Gap of a valence-bond solid of spin 2

An infinite chain repeats the sites A, B, of spins 2, 2. H = Σhᵢ has P(3) + 3P(4) on AB and 2P(3) + P(4) on BA, where P(J) projects two neighbours on total spin J. Bound the bulk gap Δ.

All bounds are rounded outwards (lower ones down, upper ones up). The percentage width comes from the printed bounds, as does the percentage after “at least”, which is rounded down.

The ground state Ω has n = 2, 2 spin-½ singlets on AB, BA, which caps J at 2, 2, and is unique by the AKLT argument. With x = Sᵢ·Sᵢ₊₁:
AB: J = 0, 1, 2, 3, 4 has x = −6, −5, −3, 0, 4, so h = −(x + 6)(x + 5)(x + 3)(x − 7)/630
BA: J = 0, 1, 2, 3, 4 has x = −6, −5, −3, 0, 4, so h = −(x + 6)(x + 5)(x + 3)(13x − 56)/2520

Upper bounds. The single mode ΣuᵢSᵢᶻΩ is orthogonal to Ω. Sᵢᶻ raises a bond's total spin J by at most 1, so the bond costs K|uᵢ − uᵢ₊₁|², with K the product of the top J's probability, the mean squared matrix element and the first penalty. Correlations are ⟨SᵢᶻSⱼᶻ⟩ = (Sᵢ+1)(Sⱼ+1)/3 times −n/(n+2) for each bond between.
bond | J: probability | squared element | K | −n/(n+2)
AB | 0: 1/5, 1: 9/20, 2: 7/20 | 2 → 3: 4/5 | 7/25 | −1/2
BA | 0: 1/5, 1: 9/20, 2: 7/20 | 2 → 3: 4/5 | 14/25 | −1/2
For uᵢ = (−1)ⁱ a cell has energy 84/25 and squared norm 16, so Δ ≤ 21/100. Optimizing a plane wave that alters Ω's matrix-product tensors on 1, 2, 3 sites (12, 56, 244 parameters, 0.2 s) gives Δ ≤ 0.185, 0.147, 0.143 at a phase per cell of 0. On 2 sites, waves with Sᶻ = 0, 1, 2 give 0.147, 0.147, 0.394.

On three sites the penalized spins of the two bonds overlap by 6j symbols. The lowest sectors of h₁ + h₂ with several states in which both bonds can be penalized:
sites | total spin | bond spins | overlaps | least nonzero level
ABA | 1 | 3 × 3 | [[1/5]] | 25E² − 75E + 48 = 0, E = (15 − √33)/10
ABA | 2 | 3,4 × 3,4 | [[1/2,3√7/70], [3√7/70,1/70]] | 0.6011
ABA | 3 | 3,4 × 3,4 | [[7/10,√21/14], [√21/14,1/14]] | 2450E⁴ − 17150E³ + 37374E² − 27471E + 4320 = 0, E = 0.2133
ABA | 4 | 3,4 × 3,4 | [[1/2,√77/14], [√77/14,3/14]] | 98E³ − 686E² + 1334E − 775 = 0, E = 1.144
ABA | 5 | 3,4 × 3,4 | [[−1/2,√3/2], [√3/2,1/2]] | 2E² − 14E + 21 = 0, E = (7 − √7)/2
BAB has the same least levels as ABA.
Over all sectors, listed or not, the nonzero levels are at least 0.2132 on ABA and BAB. As H² ≥ Σ(hᵢ + hᵢ₊₁)² − Σhᵢ², and h² is at most its largest weight times h, H² ≥ γH holds with γ, set by AB, equal to 0.2132 + 0.2132 − 3, which is not positive.

Lower bounds. Let εₘ be the least nonzero level of m consecutive terms with open ends. Terms more than 1 apart commute, so their products are ≥ 0, and ‖h‖ ≤ 3. Squaring the block and adding its translates, as Knabe did, then gives Δ ≥ (mεₘ − 3)/(m − 1), which no length below makes positive. More flexibly, a semidefinite program makes Σᵢⱼhᵢhⱼ/(m − |i − j|) − γΣhᵢ/m + Y⊗1 − 1⊗Y ≥ 0 on the block, where Y acts on the excited states of m − 1 terms, within each total spin. Over all translates Y cancels and only distant products are missing, so H² ≥ γH and Δ ≥ γ.
m | largest matrix | εₘ ≥ | its total spin and sites | unknowns in Y | γ | seconds
2 | 5 | 0.2132 | 3, ABA | 4 | fails (≈ −0.97) | 0.03
3 | 17 | 0.1931 | 2, BABA | 66 | fails (≈ −0.029) | 0.1
4 | 70 | 0.1788 | 3, ABABA | 1104 | 0.127 | 1
5 | 295 | 0.1755 | 2, BABABA | – | not run | 0.4

What mattered at m = 4. Each version of that inequality is limited by a worst block state (uncertified), whose products at distance 0, 1, … add up to about the best γ, in units of its energy. With Y = 0 it has 17, 33, 33, 17% of its energy on successive terms (averaged over degenerate states), whereas Y forces equal shares, on average over where the block starts.
version | % of its energy in the leading parts of h | products by distance | γ
Y = 0 | AB(3): 60, BA(3): 33, BA(4): 5, AB(4): 2 | 1.378, −1.713, 0.204, 0.004 | none
no products beyond distance 1 | AB(3): 55, BA(3): 34, BA(4): 6, AB(4): 5 | 1.433, −1.717 | none
full | AB(3): 64, BA(3): 30, BA(4): 4, AB(4): 2 | 1.340, −1.416, 0.197, 0.007 | 0.127

So 0.127 ≤ Δ ≤ 0.143, a width of 11% of the upper bound. The bound from the best explicit u above is too high by at least 46%.